Barta bounds for the odd (1,0) level of charges 2 and 1 in a plane at R = 8

An electron in ℝ² has H = −½Δ − 2/r_A − 1/r_B in atomic units, with A and B fixed 8 apart. With ξ = (r_A+r_B)/8 and η = (r_B−r_A)/8, the odd (1,0) state is y f(ξ)g(η), y being the coordinate across the axis, where f has one node and g has no node. We enclose its energy E without any integral.

Bounds are rounded outwards (lower ones down, upper ones up). Gaps come from the printed bounds.

For E = −(1/32)p², 2r_Ar_B(H−E) acts on fg as the sum of
X = −(ξ²−1)∂² − 3ξ∂ + p²(ξ²−1) − 24ξ and Y = −(1−η²)∂² + 3η∂ + p²(1−η²) − 8η.
X's second eigenvalue α and Y's lowest β grow with p and cancel at this level, so α + β ≥ 0 at some p proves E ≥ −(1/32)p². Barta's inequality, applied between the nodes, keeps them within the ranges of Xf/f and Yg/g for trial functions with the right numbers of nodes. These ratios have poles unless Xf and Yg vanish at the nodes.

From below, take p = 3.7, t = (ξ−1)/(ξ+1) in [0,1), and f = (ξ+1)^(1.75) e^(−3.7ξ)h(t). Then Xf/f has the term (7.4×3.25 − 24)ξ ≥ 0.05, and the rest is −15.575 − 3.9375t − [t(1−t)²h″ + (1.5 − 13.3t − 3t²)h′]/h. Put h = (t−0.111)exp(∫v dt) with v ≈ 0.0756, which makes Xf vanish at 0.111. That makes the rest
−2.1749 + 0.3478t + 0.0870t² − 0.0057t³,
which runs from −2.1749 at t = 0 to −1.7458 at 1. Adding the ξ term's 0.05, α ≥ −2.125.
Put g = exp(∫v dη) with v = 2.73 + 0.81η. Then Yg/g = 13.69 − 8η − 13.69η² − (1−η²)(8.2629 + 4.4226η + 0.6561η²) + 3η(2.73 + 0.81η)
= 5.4271 − 4.2326η − 3.6532η² + 4.4226η³ + 0.6561η⁴,
whose turning and end values are 2.2400 at η = −1, 6.2821 at −0.36, 2.2345 at 0.81 and 2.6200 at 1. So β ≥ 2.234, α + β ≥ 0.109, and E ≥ −(1/32)(3.7)² ≥ −0.4279. Here and below, coefficients are shown rounded, but each step and value uses the exact ones.

From above, take p = 3.662, and f = (ξ+1)^(1.776) e^(−3.662ξ)h(t). Then Xf/f has the term (7.324×3.276 − 24)ξ ≤ −0.006576, and the rest is −15.6714 − 4.0422t − [t(1−t)²h″ + (1.5 − 13.096t − 3.052t²)h′]/h. Put h = (t−0.1124)exp(∫v dt) with v = ℓ + (t−0.1124)(−0.004), where ℓ ≈ 0.0596 has the least degree that makes Xf vanish at 0.1124. That makes the rest
−2.4162 + 0.0350t − 0.0047t² − 0.0048t³ + 0.0005t⁴ − (2×10⁻⁵)t⁵,
which runs from −2.4162 at t = 0 to −2.3902 at 1. Adding the ξ term's −0.006576, α ≤ −2.396.
Put g = exp(∫v dη) with v = 3.355 + 0.107η. Then Yg/g = 13.4102 − 8η − 13.4102η² − (1−η²)(11.3630 + 0.7180η + 0.0114η²) + 3η(3.355 + 0.107η)
= 2.0472 + 1.3470η − 1.7377η² + 0.7180η³ + 0.0114η⁴,
whose turning and end values are −1.7440 at η = −1, 2.3879 at 0.67, 2.3829 at 0.91 and 2.3860 at 1. So β ≤ 2.388, α + β ≤ −0.008, and E ≤ −(1/32)(3.662)² ≤ −0.41907.

At p = 3.7, α's floor −2.125 becomes −14.44 with the node 0.111 at 0.101 and −4.36 with the node 0.111 at 0.121. At p = 3.7, β's floor 2.234 becomes −5.57 without the coefficient 2.73 and −0.19 without the coefficient 0.81. Without (ξ+1)^(1.75), Xf/f would fall like −12.9ξ and give no bound.

Tuning p, the nodes and the polynomials in the two exponents, of the listed degrees in t and η, gives these bounds on E. It starts from a fit to the finite-difference results below. The slack is how far the floors lie under α and β at the true p.
degrees | lower | upper | gap/(−E) | slack under α, β | time
1, 0 | −0.714 | −0.267 | 106% | 0.001, 10 | 60 ms
1, 1 | −0.477 | −0.418 | 14% | 0.001, 2 | 60 ms
2, 2 | −0.4242 | −0.4196 | 1.1% | 5×10⁻⁵, 0.2 | 70 ms
2, 3 | −0.42043 | −0.41977 | 0.16% | 5×10⁻⁵, 0.03 | 70 ms
3, 4 | −0.419882 | −0.419793 | 0.021% | <10⁻⁶, 0.004 | 80 ms
4, 6 | −0.4198072 | −0.4198037 | 0.00083% | <10⁻⁶, 0.0001 | 0.1 s
5, 8 | −0.41980493 | −0.41980460 | 7.9×10⁻⁵% | <10⁻⁶, 1×10⁻⁵ | 0.2 s

Finite differences, uncertified, give E ≈ −0.419805 and α = −β ≈ −2.388, with f vanishing at t ≈ 0.112. At degree 2, the best Yg/g touches its floor at −1.00 (weight 0.06) and 0.81 (weight 0.94), the weights being the Lagrange multipliers of the search for the highest floor. As a distribution these have ⟨η⟩ = 0.70 and ⟨η²⟩ = 0.68, against the true 0.79 and 0.65.